The size of the ground state of a Song–Lin-type potential for bottomonium, from energies alone

In the continuum in three dimensions, H = −0.2∇² + V(r), in GeV and GeV⁻¹, for two quarks of mass 5, with V(r) = −0.9/√r + 0.5√r. Without its wavefunction, bound the ground state's kinetic energy ⟨T⟩, ⟨r²⟩, ⟨1/r⟩, the density at the origin, and the polarizability α, defined by the second-order shift −½αF² under a potential Fz. Each gap is relative to the middle of its interval.

Bounds are rounded outwards (lower ones down, upper ones up), and the least transition energy Δ is rounded down. Gaps and other percentages come from the printed numbers.

Validated node counts give −0.1298427 < E < −0.1298426 for the ground state, and put the lowest p level above 0.298881. So every dipole transition costs at least Δ = 0.428723. The Thomas–Reiche–Kuhn sum Σ(Eₙ − E)|⟨n|z|0⟩|² = 0.2 then gives ⟨r²⟩ ≤ 0.6/Δ ≤ 1.3996 and ⟨T⟩ ≥ 3Δ/4 ≥ 0.32154 (Bertlmann–Martin).

For any f, the ground-state energy E(δ) of H + δf is concave in δ, with slope ⟨f⟩ at 0. So ⟨f⟩ lies between (E(δ) − E)/δ and (E − E(−δ))/δ, which need only lower bounds on E(±δ) and the upper bound on E. A numerical wavefunction was used to choose the size of δ, but any δ gives valid bounds.

For f = T, which changes the mass:
δ | E(δ) above | lower | E(−δ) above | upper | gap
0.1 | −0.09469 | 0.351 | −0.16908 | 0.393 | 11%
0.02 | −0.1225135 | 0.3664 | −0.1373339 | 0.3746 | 2.2%
0.004 | −0.1283641 | 0.3696 | −0.1313277 | 0.3713 | 0.46%

For f = r², H − δf is unbounded below, which gives no upper bound:
δ | E(δ) above | lower
0.05 | −0.06981 | 1.20
0.01 | −0.116935 | 1.290
0.002 | −0.1272149 | 1.3138

For f = 1/r:
δ | E(δ) above | lower | E(−δ) above | upper | gap
0.05 | −0.064731 | 1.302 | −0.198472 | 1.373 | 5.3%
0.01 | −0.116544 | 1.329 | −0.143282 | 1.344 | 1.1%
0.002 | −0.1271717 | 1.3354 | −0.1325192 | 1.3383 | 0.22%

For f = V′ = 0.05(9/r + 5)/√r:
δ | E(δ) above | lower | E(−δ) above | upper | gap
0.02 | −0.108013 | 1.091 | −0.152342 | 1.125 | 3.1%
0.004 | −0.1254242 | 1.1046 | −0.1342879 | 1.1114 | 0.61%
0.0008 | −0.1289568 | 1.1072 | −0.1307296 | 1.1088 | 0.14%

From ⟨T⟩ ≤ 0.3713, Heisenberg's inequality gives ⟨r²⟩ ≥ 0.45/⟨T⟩ ≥ 1.2119, and its Coulomb version gives ⟨1/r⟩ ≤ √(⟨T⟩/0.2) ≤ 1.3626. The first is exact for a Gaussian and the second for an exponential. At the uncertified true values, ⟨T⟩ ≈ 0.37045, ⟨r²⟩ ≈ 1.3200 and ⟨1/r⟩ ≈ 1.3369, these two inequalities miss by 8.0% and 1.8%, while the sum rule misses ⟨r²⟩ by 6.0% and ⟨T⟩ by 13%.

Altogether 1.3138 ≤ ⟨r²⟩ ≤ 1.3996. Since α = 2Σ|⟨n|z|0⟩|²/(Eₙ − E), Cauchy–Schwarz with the sum rule gives α ≥ ⟨r²⟩²/0.9 ≥ 1.91 (Kirkwood), and replacing each denominator by Δ gives α ≤ 2⟨r²⟩/(3Δ) ≤ 2.18. By Schwinger's identity, |ψ(0)|² = ⟨V′⟩/(0.8π) is between 0.44054 and 0.44118.

The same steps for other parameters, each with its own small δ:
- V = −0.6/√r + 0.5√r has Δ = 0.33917 and 0.2543 ≤ ⟨T⟩ ≤ 0.2861, so 1.572 ≤ ⟨r²⟩ ≤ 1.77, which miss the uncertified 1.6886 by 6.9% and 4.8%. Concavity gives ⟨r²⟩ ≥ 1.683, so 3.14 ≤ α ≤ 3.48.